Quenched free energy of a disordered helix–coil chain

In this Zimm–Bragg model each unit of an infinite polymer is coil or helix. A step adds a unit, with weight u if coil or v if helix, times x unless it is the first unit of a helix. Steps are independently of type A with x = 2 or B with x = 3, with probabilities 3/4 and 1/4, and u = 1 and v = 2 throughout. Bound γ = lim ⟨ln Z⟩/N = −βf per step.

Bounds are rounded outwards (lower ones down, upper ones up), as are the least and greatest ratios below. Gaps come from the printed numbers.

The state is the last unit, coil or helix. From the old state (row) to the new (column), the transfer matrices are A = [2 2; 2 4] and B = [3 2; 3 6].

By Jensen, averaging Z itself bounds γ from above: (3/4)A + (1/4)B = [9 8; 9 18]/4 has the characteristic polynomial 8λ² − 54λ + 45 and top eigenvalue (27 + 3√41)/8 ≈ 5.7762, so γ ≤ 1.7538. Multiplying each type's matrix by some c > 0 only adds ⟨ln c⟩ to γ, but can improve this annealed bound (Morita). Annealing shifts the types' frequencies to 0.680 and 0.320, and c = (7, 5) counters that. It gives [57 52; 57 114]/4, with eigenvalue (171 + √15105)/8 ≈ 36.7378, and subtracting (3/4) ln 7 + (1/4) ln 5 leaves γ ≤ 1.7421. Such weights on runs of 2, 3 and 4 steps give 1.7420077, 1.7420077 and 1.7420077. From below, ln Z is convex in the entries' logarithms, so each entry may be replaced by its geometric mean: [2.213 2; 2.213 4.427] has eigenvalue 5.6973, and γ ≥ 1.7399.

End the product of matrices with the column e = (2, 3), which doesn't change γ. A step M after the k steps W multiplies Z by a weighted mean of the ratios of WMe's components to We's, whatever came earlier. So the mean logarithms of the least and greatest ratio bound γ.
k = 0: Ae = (10, 16): 5 to 16/3; Be = (12, 24): 6 to 8. So (3/4) ln 5 + (1/4) ln 6 ≤ γ ≤ (3/4) ln(16/3) + (1/4) ln 8, or 1.655 ≤ γ ≤ 1.776.
k = 1: AAe = (52, 84): 26/5 to 21/4; ABe = (72, 120): 36/5 to 15/2; BAe = (62, 126): 31/6 to 21/4; BBe = (84, 180): 7 to 15/2. So (9/16) ln(26/5) + (3/16) ln(36/5) + (3/16) ln(31/6) + (1/16) ln 7 ≤ γ ≤ (3/4) ln(21/4) + (1/4) ln(15/2), or 1.727 ≤ γ ≤ 1.748.
k = 2: AAAe = (272, 440): 68/13 to 110/21; AABe = (384, 624): 96/13 to 52/7; ABAe = (376, 628): 47/9 to 157/30; ABBe = (528, 888): 22/3 to 37/5; BAAe = (324, 660): 162/31 to 110/21; BABe = (456, 936): 228/31 to 52/7; BBAe = (438, 942): 73/14 to 157/30; BBBe = (612, 1332): 51/7 to 37/5. So 1.7395 ≤ γ ≤ 1.7429.
k = 3: AAAAe = (1424, 2304): 89/17 to 288/55; AAABe = (2016, 3264): 126/17 to 408/55; AABAe = (2008, 3264): 251/48 to 68/13; AABBe = (2832, 4608): 59/8 to 96/13; ABAAe = (1968, 3288): 246/47 to 822/157; ABABe = (2784, 4656): 348/47 to 7.415; ABBAe = (2760, 4644): 115/22 to 387/74; ABBBe = (3888, 6552): 81/11 to 273/37; BAAAe = (1696, 3456): 424/81 to 288/55; BAABe = (2400, 4896): 200/27 to 408/55; BABAe = (2384, 4896): 298/57 to 68/13; BABBe = (3360, 6912): 140/19 to 96/13; BBAAe = (2292, 4932): 382/73 to 822/157; BBABe = (3240, 6984): 540/73 to 7.415; BBBAe = (3198, 6966): 533/102 to 387/74; BBBBe = (4500, 9828): 125/17 to 273/37. The unrounded ratios give 1.74160 ≤ γ ≤ 1.74216.

Gaps are relative to the plain annealed bound's excess over the last row's midpoint, 0.0118.
k | sequences | γ ≥ | γ ≤ | gap | time
3 | 16 | 1.74160 | 1.74216 | 4.7% | <0.01 s
4 | 32 | 1.741940 | 1.742032 | 0.78% | <0.01 s
5 | 64 | 1.741996 | 1.742012 | 0.14% | <0.01 s
6 | 128 | 1.7420057 | 1.7420083 | 0.022% | <0.01 s
7 | 256 | 1.74200730 | 1.74200772 | 0.0036% | <0.01 s

The periodic chain AABA = [296 472; 480 768] grows at 1.7423 per step, above γ. Long pure stretches, with eigenvalues 3 + √5 and (9 + √33)/2, give 1.7411, below γ.